Quantum Max Cut on a graph with 7 vertices and 12 edges

On 7 qubits, hᵢⱼ = (1 − SWAPᵢⱼ)/2 projects on a singlet. Bound the top eigenvalue λ of Σ hᵢⱼ over the 12 edges 1–2, 1–6, 1–7, 2–3, 2–4, 3–4, 3–5, 4–5, 4–6, 5–6, 5–7, 6–7.

Bounds are rounded outwards (lower ones down, upper ones up). Percentages come from the printed bounds, and the share of λ that the matching achieves is rounded down.

Any state's score bounds λ from below. A maximum cut, {1,3,4,7} | {2,5,6}, misses 1–7, 3–4, 5–6, and scores 9/2 as a product state. Singlets on the matching 1–7, 2–4, 3–5 leave 1/4 on the other edges, and score 3 + 9/4 = 5.25.

From above, a star of d edges has Σh ≤ (d+1)/2, so the positive parts of 2⟨h⟩ − 1 form a fractional matching. Its dual, yᵢ + yⱼ ≥ 1 with y = 1/2 on every vertex, gives λ ≤ (12 + 3.5)/2 = 7.75.

Squares of Hermitian operators are nonnegative, and expand by h² = h and {hᵢⱼ, hᵢₖ} = (hᵢⱼ + hᵢₖ − hⱼₖ)/2. Images are under (1 2)(3 7)(4 6).
  (5 − 3(h₁₂ + h₁₇) − 2h₁₆)² = 25 − 13.5(h₁₂ + h₁₇) − 10h₁₆ − 3(h₂₆ + h₆₇) − 4.5h₂₇, weight 7, 2 images
  (6 − 3(h₃₅ + h₅₇) − 2(h₄₅ + h₅₆))² = 36 − 16.5(h₃₅ + h₅₇) − 12(h₄₅ + h₅₆) − 3(h₃₄ + h₃₆ + h₄₇ + h₆₇) − 4.5h₃₇ − 2h₄₆, weight 10
  (9 − 3(h₁₆ + h₅₆) − 6h₄₆ − 4h₆₇)² = 81 − 25.5(h₁₆ + h₅₆) − 42h₄₆ − 32h₆₇ − 9(h₁₄ + h₄₅) − 4.5h₁₅ − 6(h₁₇ + h₅₇) − 12h₄₇, weight 2, 2 images
  (3 − 2(h₁₇ + h₅₇) − h₆₇)² = 9 − 5(h₁₇ + h₅₇) − 3h₆₇ − 2h₁₅ − (h₁₆ + h₅₆), weight 3, 2 images
  (3 − 2(h₁₆ + h₁₇ + h₆₇))² = 9 − 6(h₁₆ + h₁₇ + h₆₇), weight 11, 2 images
The weighted sum is ≥ 0, with constant 2×7×25 + 10×36 + 2×2×81 + 2×3×9 + 2×11×9 = 1286. Dropping non-edges, each coefficient of −h should reach 190:
  1–2: 2×7×13.5 = 189, short by 1
  1–6, 2–4: 7×10 + 2×25.5 + 3×1 + 11×6 = 190
  1–7, 2–3: 7×13.5 + 2×6 + 3×5 + 11×6 = 187.5, short by 2.5 each
  3–4, 6–7: 7×3 + 10×3 + 2×32 + 3×3 + 11×6 = 190
  3–5, 5–7: 10×16.5 + 2×6 + 3×5 = 192
  4–5, 5–6: 10×12 + 2×9 + 2×25.5 + 3×1 = 192
  4–6: 10×2 + 2×2×42 = 188, short by 2
Since h ≤ 1, λ ≤ (1286 + 8)/190 < 6.8106.

Diagonalization certifies 6.12830 ≤ λ ≤ 6.12831. Measured from the lower end, the stars are 26% off and these squares 11%. At level k of a hierarchy, a semidefinite program finds the best sum of squares of degree-k polynomials in Paulis or swaps:
  Pauli level 1 (12 moments): λ ≤ 7.7807, 27% off
  swap level 1 (69 moments): λ ≤ 6.3018, 2.8% off
  Pauli level 2 (69 moments): λ ≤ 6.2011, 1.2% off
  swap level 2 (125 moments, 0.7 s): λ ≤ 6.12831, <0.001% off

Uncertified ⟨h⟩ at swap level 1 (in brackets, the top eigenstate), for one edge of each symmetry class: 0.74 (0.74) on 1–2, 0.58 (0.70) on 1–6, 0.46 (0.32) on 1–7, 0.38 (0.28) on 3–4, 0.69 (0.72) on 3–5, 0.31 (0.31) on 4–5, 0.76 (0.74) on 4–6. The relaxation puts 7.707 on the 21 pairs within {1…7}, where a total spin ≥ 1/2 allows (7 − 1)(7 + 3)/8 = 7.5. That constraint alone gives 6.2008, closing 58% of the gap.

Total spin 7/2 scores 0. For each lower total spin S, the top eigenvalue, and its bound from swap level 1 with ⟨hS²⟩ = S(S+1)⟨h⟩ imposed:
  S = 5/2, irrep [6,1], dimension 7 − 1 = 6: x/2 ≈ 2.838, where x³ − 12x² + 44x − 46 = 0; bound 2.873
  S = 3/2, irrep [5,2], dimension 21 − 7 = 14: 4.871; bound 4.976
  S = 1/2, irrep [4,3], dimension 35 − 21 = 14: 6.128; bound 6.196
Only S = 1/2 has a bound reaching λ.

By the printed squares alone, the matching achieves 5.25/6.8106 ≥ 77.0% of λ.